A band-filling lower bound for the attractive Hubbard model on the zigzag ladder at n = 1

Spin-½ electrons move on an infinite one-dimensional lattice. The bonds are of two types:
  α (first neighbours): j–(j+1), with t = 1
  β (second neighbours): j–(j+2), with t = −1
Each site has four bonds.

  H = −Σ_bonds t T_ij + Σ_sites U d_i,

with T_ij = Σ_σ (c†_iσ c_jσ + h.c.), n_i = n_i↑ + n_i↓ and d_i = n_i↑ n_i↓. Here U = −3. There is n = 1 electron per site, and e is the ground-state energy per site. How well does Pauli's principle for the Hubbard operators bound e?

Bounds are rounded outwards (lower ones down, upper ones up). Gaps and percentages come from the printed numbers.

All sites are equivalent, so a ground state averaged over lattice symmetries and spin rotations has ⟨n_iσ⟩ = 1/2. Split c_σ into ξ_σ = c_σ(1 − n_−σ) and η_σ = c_σ n_−σ. Their mean anticommutators are 1/2 and 1/2, with no cross term. On a site Σ_σ η†η = 2d and ξ†η = 0, so for any μ and λ, H − μN is a quadratic form in (ξ, η). Each level ε of the hopping matrix gives it the block [[ε − μ, ε − λ], [ε − λ, ε − μ − 1.5]]. Since 0 ≤ A†A ≤ {A, A†} for any sum A of these operators, the matching block of occupations lies between 0 and diag(1/2, 1/2). Its least energy f is the sum of the negative eigenvalues of that diagonal matrix times the form's block. They solve E² − τE + D = 0, with τ the product's trace and D its determinant. With both spins,
  e ≥ μ + 2 avg f(ε),
where avg is the mean over the levels.

The band is ε = −2 cos k + 2 cos 2k. Let w sum the products of t over the walks of j steps from the origin to each site. By j:
    1: −1 on (−2), (2); 1 on (−1), (1). Σw² = 4.
    2: 4 on (0); −2 on (−3), (−1), (1), (3); 1 on (−4), (−2), (2), (4). Σw² = 36.
    3: −9 on (−2), (2); 9 on (−1), (1); −6 on (0); 4 on (−3), (3); 3 on (−5), (5); −3 on (−4), (4); −1 on (−6), (6). Σw² = 430.
    4: 36 on (0); −28 on (−1), (1); −24 on (−3), (3); 22 on (−2), (2); 17 on (−4), (4); −8 on (−5), (5); 6 on (−6), (6); −4 on (−7), (7); 1 on (−8), (8). Σw² = 5796.
    5: 110 on (−1), (1); −105 on (−2), (2); −100 on (0); 75 on (−3), (3); −60 on (−4), (4); 51 on (−5), (5); −30 on (−6), (6); 15 on (−7), (7); −10 on (−8), (8); 5 on (−9), (9); −1 on (−10), (10). Σw² = 82404.
    6: 430 on (0); −390 on (−1), (1); 345 on (−2), (2); −326 on (−3), (3); 261 on (−4), (4); −180 on (−5), (5); 136 on (−6), (6); −96 on (−7), (7); 51 on (−8), (8); −26 on (−9), (9); 15 on (−10), (10); −6 on (−11), (11); 1 on (−12), (12). Σw² = 1203246.
The moment M_j = avg ε^j is (−1)^j w at the start, and M_2j = Σw². These and longer walks give M_1 = 0, M_2 = 4, M_3 = 6, M_4 = 36, M_5 = 100, M_6 = 430, M_7 = 1470 and M_8 = 5796.

A site's |t| add up to 4, so x = ε/4 lies in [−1, 1], and any polynomial p(x) ≤ f there gives a bound. It suffices that p ≤ 0, p ≤ τ and p² − τp + D ≥ 0, which exact root isolation confirms. The mean of x^j is M_j/4^j, shown rounded where it is long.
  μ = −0.7, λ = 0: τ = ε − 0.05, D = −0.025ε − 0.14, p = −1.873x² + 2x − 0.625, and −0.7 + 2(−0.625 − 1.873 × 0.25) gives e ≥ −2.8865.
  μ = −1.5, λ = −0.7: τ = ε + 0.75, D = 0.025ε − 0.1225, p = −0.457x⁴ + 1.681x³ − 1.984x² + 0.95x − 0.195, and −1.5 + 2(−0.195 − 1.984 × 0.25 + 1.681 × 0.09375 − 0.457 × 0.14063) gives e ≥ −2.6954.
  μ = −1.2, λ = −0.5: τ = ε + 0.45, D = −0.025ε − 0.1525, p = −0.988x⁶ − 0.802x⁵ + 2.477x⁴ + 1.346x³ − 3.063x² + 1.19x − 0.257, and −1.2 + 2(−0.257 − 3.063 × 0.25 + 1.346 × 0.09375 + 2.477 × 0.14063 − 0.802 × 25/256 − 0.988 × 0.10498) gives e ≥ −2.6606.
For the last, with each entry rounded from its exact value:
ε | τ | D | roots | f | p
−4 | −3.550 | −0.053 | −3.565, 0.015 | −3.565 | −3.565
−3 | −2.550 | −0.078 | −2.580, 0.030 | −2.580 | −2.642
−2 | −1.550 | −0.103 | −1.614, 0.064 | −1.614 | −1.622
−1 | −0.550 | −0.128 | −0.726, 0.176 | −0.726 | −0.757
0 | 0.450 | −0.153 | −0.226, 0.676 | −0.226 | −0.257
1 | 1.450 | −0.178 | −0.114, 1.564 | −0.114 | −0.121
2 | 2.450 | −0.203 | −0.080, 2.530 | −0.080 | −0.145
3 | 3.450 | −0.228 | −0.065, 3.515 | −0.065 | −0.102
4 | 4.450 | −0.253 | −0.056, 4.506 | −0.056 | −0.097

Upper bounds come from trial states. Uncorrelated sites, filled at random so as to minimize just the on-site terms, have energy −1.5. A BCS state (on-site pair amplitudes up to 0.30) gives e ≤ −2.4250. Matrix-product states of bond dimension 16, 40 and 100 give e ≤ −2.4354, −2.4693 and −2.4790. A gap is the distance from a lower bound to −2.4790, relative to the energy −1.5 + 2.4790 = 0.9790 gained over the uncorrelated sites.

Higher degrees use longer walks:
highest degree allowed | μ | λ | lower bound | gap | seconds
2 | −0.7 | 0 | −2.8865 | 42% | 0.3
4 | −1.5 | −0.7 | −2.6954 | 22% | 0.2
6 | −1.2 | −0.5 | −2.6606 | 19% | 0.3
8 | −1.12 | −0.49 | −2.6161 | 14% | 0.2
12 | −1.14 | −0.48 | −2.6112 | 14% | 0.4
16 | −1.17 | −0.49 | −2.6091 | 13% | 0.7
24 | −1.16 | −0.48 | −2.6087 | 13% | 4

Bounding the two parts of H separately gives −1.6006 for the free band (at degree 24) and −1.5 for the on-site term, or −3.1006 together, a gap of 63%. The table's last row closes 79% of that. With λ = μ, so that no multiple of ξ†η = 0 is added to H − μ Σ c†c, degree 24 gives −2.8264 in place of −2.6087.

Anderson's bound instead spreads one cell of H − μN over equivalent terms of an operator h on the sites 0 1 2 3 4 5, numbered from 1, and takes its lowest level over all particle numbers. The best weights, at μ = −1.92, round to
  h = −0.18(T_12 + T_56)/2 − 0.51(T_23 + T_45)/2 − 0.31 T_34 + 0.41(T_13 + T_46)/2 + 0.59(T_24 + T_35)/2 − 0.08(d_1 + d_6)/2 − 0.54(d_2 + d_5)/2 − 2.38(d_3 + d_4)/2 + 0.14(n_1 + n_6)/2 + 0.3(n_2 + n_5)/2 + 1.48(n_3 + n_4)/2.
With 0, 1, 2, … electrons the lowest levels are about 0.00, −0.11, −0.41, −0.51, −0.744, −0.731, −0.746, −0.727, −0.739, −0.57, −0.43, 0.33, 0.84. The proved minimum gives e ≥ −0.7460 − 1.92 = −2.6660. A separate certificate, not shown, has less rounded coefficients, and its own minimum over all particle numbers gives −2.6651.
Below, n varies, and new upper bounds are from mean-field states.
n | separate parts | degree 24 | cluster | upper bound
1/4 | −0.9287 | −0.7387 | −0.7359 | −0.6763
1/2 | −1.7874 | −1.4340 | −1.4617 | −1.3144
3/4 | −2.5211 | −2.0628 | −2.1297 | −1.9011
1 | −3.1006 | −2.6087 | −2.6651 | −2.4790
The cluster beats the degree-24 bound at n = 1/4.

Result: −2.6087 ≤ e ≤ −2.4790, a gap of 13%. The lower bound comes from band filling at degree 24, by a separate certificate that is not shown. The best mean-field energy found, −2.4250, is too high by 0.0540 to 0.1837.